Temple's bound for LiH₅⁷⁺ as a piece of the body-centred cubic lattice

Nuclei 1–6, of charges 3, 1, 1, 1, 1, 1, are fixed at (0,1,1), (1,0,2), (2,1,1), (3,0,0), (3,0,2) and (3,2,2), in units of 1.2/√3. An electron in ℝ³, at distances r₁, …, r₆ from them, has H = −½Δ − 3/r₁ − 1/r₂ − … − 1/r₆ in atomic units. We enclose its ground energy E from a trial function's mean ⟨H⟩ and variance σ².

Bounds are rounded outwards (lower ones down, upper ones up), and gaps come from the printed numbers. Each basis's ⟨H⟩ and Eckart's numerator are rounded up, and ρ and Eckart's denominator down.

The point group Cs makes the sites within {4,6} equivalent. The distances, which the sums use unrounded, are
site | to 1 | to 2 | to 3 | to 4 | to 5 | to 6 | others' charge/distance, summed | ⟨H⟩ in its 1s orbital
1 | 0 | 1.2 | 1.39 | 2.30 | 2.30 | 2.30 | 2.86 | −7.36
2 | 1.2 | 0 | 1.2 | 1.96 | 1.39 | 1.96 | 5.08 | −4.74
3 | 1.39 | 1.2 | 0 | 1.2 | 1.2 | 1.2 | 5.50 | −5.01
4 | 2.30 | 1.96 | 1.2 | 0 | 1.39 | 1.96 | 3.88 | −4.00
5 | 2.30 | 1.39 | 1.2 | 1.39 | 0 | 1.39 | 4.30 | −4.27

The ground state has no node, so the group leaves it unchanged, and all trial functions below are invariant too. If ρ is at most the next level of that symmetry, then ⟨(H−E)(H−ρ)⟩ ≥ 0, so E ≥ ⟨H⟩ − σ²/(ρ − ⟨H⟩) once ⟨H⟩ < ρ. Birman–Schwinger with N Sturmian shells on each of the 6 sites and a bounded tail certifies these floors under the first three such levels:
N | lowest | second | third | time
2 | −11.0 | −6.48 | −5.84 | 50 ms
4 | −8.37 | −5.66 | −4.43 | 70 ms
6 | −7.77 | −5.56 | −4.33 | 0.2 s
8 | −7.60 | −5.53 | −4.31 | 1.5 s
10 | −7.531 | −5.508 | −4.296 | 5.5 s
So take ρ = −5.51.

As a first trial function u, add up
3e^(−r₁²) + 10e^(−8r₁²);
e^(−r₃²).
With T = −½Δ and V = T − H, normalized u has ⟨T⟩ = 3.67, ⟨V⟩ = 10.78, ‖Tu‖² = 50.0, 2⟨Tu,Vu⟩ = 147.0 and ⟨V²⟩ = 171.7. So ⟨H⟩ is in [−7.11, −7.10] and σ² = ‖Hu‖² − ⟨H⟩² ≈ 50.0 − 147.0 + 171.7 − 50.5, from unrounded integrals, is at most 24.2, which gives E ≥ −7.11 − 24.2/1.59 ≥ −22.4.

Now give each site Gaussians with exponents 0.2×2.5ʲ, j = 0–31 for s, 1–10 for p, 1–6 for d and 2–4 for f, and keep their combinations of that symmetry; the interval integrals take 22 s. Temple uses the Ritz vector, and Lehmann's bound is Temple's maximized over the basis, which grows in j or in angular momentum, whichever gives the smaller σ². The split is the percentage of σ² within 0.04 of a site, from 0.04 to 0.4, and beyond 0.4 (uncertified).
basis | size | ⟨H⟩ | σ² ≤ | split | Temple | Lehmann | its gap/(−E)
s, j≤3 | 20 | −7.005 | 18.6 | 38/53/9 | −19.45 | −11.77 | 64%
s, j≤6 | 35 | −7.400 | 14.6 | 86/13/1 | −15.13 | −9.89 | 33%
s, j≤10 | 55 | −7.412 | 3.13 | 92/2/6 | −9.06 | −8.48 | 14%
s, j≤15 | 80 | −7.412 | 0.540 | 57/9/34 | −7.70 | −7.68 | 3.6%
s, j≤20 | 105 | −7.412 | 0.269 | 13/18/69 | −7.56 | −7.53 | 1.6%
sp, j≤20 | 215 | −7.4469 | 0.0497 | 63/7/30 | −7.473 | −7.470 | 0.31%
sp, j≤25 | 240 | −7.44699 | 0.0220 | 17/17/66 | −7.4584 | −7.4557 | 0.12%
spd, j≤25 | 342 | −7.44803 | 0.00425 | 75/6/19 | −7.4503 | −7.4501 | 0.028%
spd, j≤31 | 372 | −7.448038 | 0.00141 | 23/20/57 | −7.44877 | −7.44856 | 0.0070%
spdf, j≤31 | 441 | −7.448063 | 0.000420 | 50/11/39 | −7.44828 | −7.44827 | 0.0028%
In the last row Temple's bound is 0.000420/1.94 ≈ 0.00022 under ⟨H⟩, and beats the Sturmian floor −7.531.

Raising the top exponent from 1907 to 186265 divides σ² by 5.8 and lifts Temple's bound by 1.4, while the unrounded ⟨H⟩ moves by 6×10⁻⁵. A missing cusp costs variance in proportion to (charge × ψ)² at the site. The best ψ has |ψ| = 2.8 at {1}, |ψ| = 0.22 at {2}, |ψ| = 0.18 at {3}, |ψ| = 0.019 at {4,6} and |ψ| = 0.028 at {5}, which, counting every site, predicts shares of 100%, <1%, <1%, <1% and <1%; within 0.04 of the sites, the row s, j≤10 has 100%, <1%, <1%, <1% and <1%. In the row s, j≤6, Lehmann's vector cuts Temple's error, measured from −7.448063, 3.1-fold although only 28% of it is the wanted state; 70% is the last row's second Ritz state, at −5.49.

Leaving out some of the 441 functions moves the two unrounded bounds as follows:
left out | ⟨H⟩ rises by | Lehmann falls by
j>10 | 5.6×10⁻⁵ | 0.31
exponents up to 0.5 | 0.00041 | 0.0014
p | 0.0021 | 0.016
d | 0.00063 | 0.0040
f | 2.5×10⁻⁵ | 0.00029
those on {1} | 0.78 | 0.48
those on {2} | 0.0013 | 0.0056
those on {3} | 0.00085 | 0.0016
those on {4,6} | 1.8×10⁻⁵ | 9.8×10⁻⁵
those on {5} | 1.5×10⁻⁵ | 8.0×10⁻⁵

With ρ = −6.48 from N = 2, Temple's last gap would be 0.00043 in place of 0.00022. Lehmann's method with two levels under ρ = −4.3 gives E ≥ −7.44819. Its floor for the second level of this symmetry, with the second Ritz value, puts that level in [−5.490385, −5.490290], which is [1.95767, 1.95790] above E. By Eckart's inequality, at most (⟨H⟩ − E)/(ρ − E) ≤ 0.00013/1.93 ≤ 6.8×10⁻⁵ of the last Ritz vector's squared norm lies outside the true state. Altogether −7.44819 ≤ E ≤ −7.448063.